Random springs in a harmonic body-centred cubic lattice: the zero-point energy

Atoms of mass 1 on an infinite body-centred cubic lattice move in three dimensions. A spring along the unit vector d costs ½K(d·(x_i − x_j))², with K = 4 to first neighbours (4 springs per atom) and K = 1 to second neighbours (3 springs per atom). Independently, with probability 1/5, each spring has its stiffness multiplied by 9.
Bound the quantum ground-state energy per atom, e, with ħ = 1.

Bounds and ranges, including those in percent, are rounded outwards (lower ends down, upper ends up). Gaps and other percentages come from the printed bounds.

Let ξ = 1 or 9 be the factor on a spring's stiffness, so that ξ_k = ⟨ξᵏ⟩ = 2.6, 17, 146.6, 1313. With D the force-constant matrix in mass-weighted coordinates, e = ½ tr √D per atom. This is 5.1174 to 5.1186 if every ξ = 1, and 15.3522 to 15.3556 if every ξ = 9. It is jointly concave in the ξ's and, as a trace norm, jointly convex in their square roots. By Jensen's inequality, the uniform crystal with ξ = 2.6 gives e ≤ 8.254, and that with ξ = 1.96 = ⟨√ξ⟩² gives e ≥ 7.164. The latter is also the energy of two pure domains, up to rounding.

At most μ₀ = 3 modes per atom can have ω > 0. The moments μ_k = tr Dᵏ per atom are sums over closed walks on the springs. Staying on one has the weight K(1/m_i + 1/m_j), and stepping to another at the same atom ±K/m times the cosine of their angle. Using one spring j times brings a factor ξ_j:
μ₁ = 38ξ₁ = 98.8
μ₂ = 268ξ₂ + (1042/3)ξ₁² = 517798/75
μ₃ = 2072ξ₃ + 7076ξ₁ξ₂ + (19520/9)ξ₁³ = 147292828/225
μ₄ = 16432ξ₄ + (216352/3)ξ₁ξ₃ + (913330/27)ξ₂² + (2485060/27)ξ₁²ξ₂ + (239104/27)ξ₁⁴ ≈ 6.982131×10⁷

Now 2e sums ω over the modes, and μ_k sums ω²ᵏ. By Hölder's inequality, e ≤ ½√(μ₀μ₁) ≤ 8.609 and e ≥ ½√(μ₁³/μ₂) ≥ 5.909. Polynomials that are nonnegative for ω ≥ 0 and have no odd power beyond ω, summed over the modes, do better:
(ω − 4)²(ω − 10)²(ω² + 28ω + 236) = ω⁶ − 272ω⁴ + 35376ω² − 219520ω + 377600 ≥ 0, so 439040e ≤ 377600μ₀ + 35376μ₁ − 272μ₂ + μ₃, or e ≤ 7.755.
ω(ω − 5)²(ω − 11)²(311ω³ + 9952ω² + 110801ω + 450560) = 311ω⁸ − 93837ω⁶ + 9560501ω⁴ − 457812575ω² + 1362944000ω ≥ 0, so 2725888000e ≥ 457812575μ₁ − 9560501μ₂ + 93837μ₃ − 311μ₄, or e ≥ 6.948.

Such polynomials with n double roots need the moments up to μ_2n, and the best roots are Gauss nodes. The moments are exact, from an expansion in the fluctuations of ξ with the listed number of terms.
n | μ_2n/μ_(2n−1) | terms | e ≥ | e ≤ | gap/upper bound | seconds from n − 1 to n
2 | 107 | 6012 | 6.993 | 7.754 | 9.8% | 0.03
3 | 119 | 161076 | 7.355 | 7.656 | 3.9% | 0.7
In all, 7.355 ≤ e ≤ 7.656.

The random mixture lies 2.6% to 6.9% above two pure domains. At other probabilities, with n = 3:
probability | μ₁ | μ₂ | e ≥ | e ≤ | excess over domains
0.1 | 68.4 | 3537.36 | 6.158 | 6.443 | 0.2% to 5.0%
0.25 | 114 | 8754 | 7.939 | 8.240 | 3.4% to 7.4%
0.5 | 190 | 59014/3 | 10.699 | 10.942 | 4.5% to 7.0%
0.75 | 266 | 100102/3 | 13.146 | 13.300 | 2.7% to 4.0%
0.9 | 311.6 | 42919 | 14.463 | 14.574 | 0.9% to 1.8%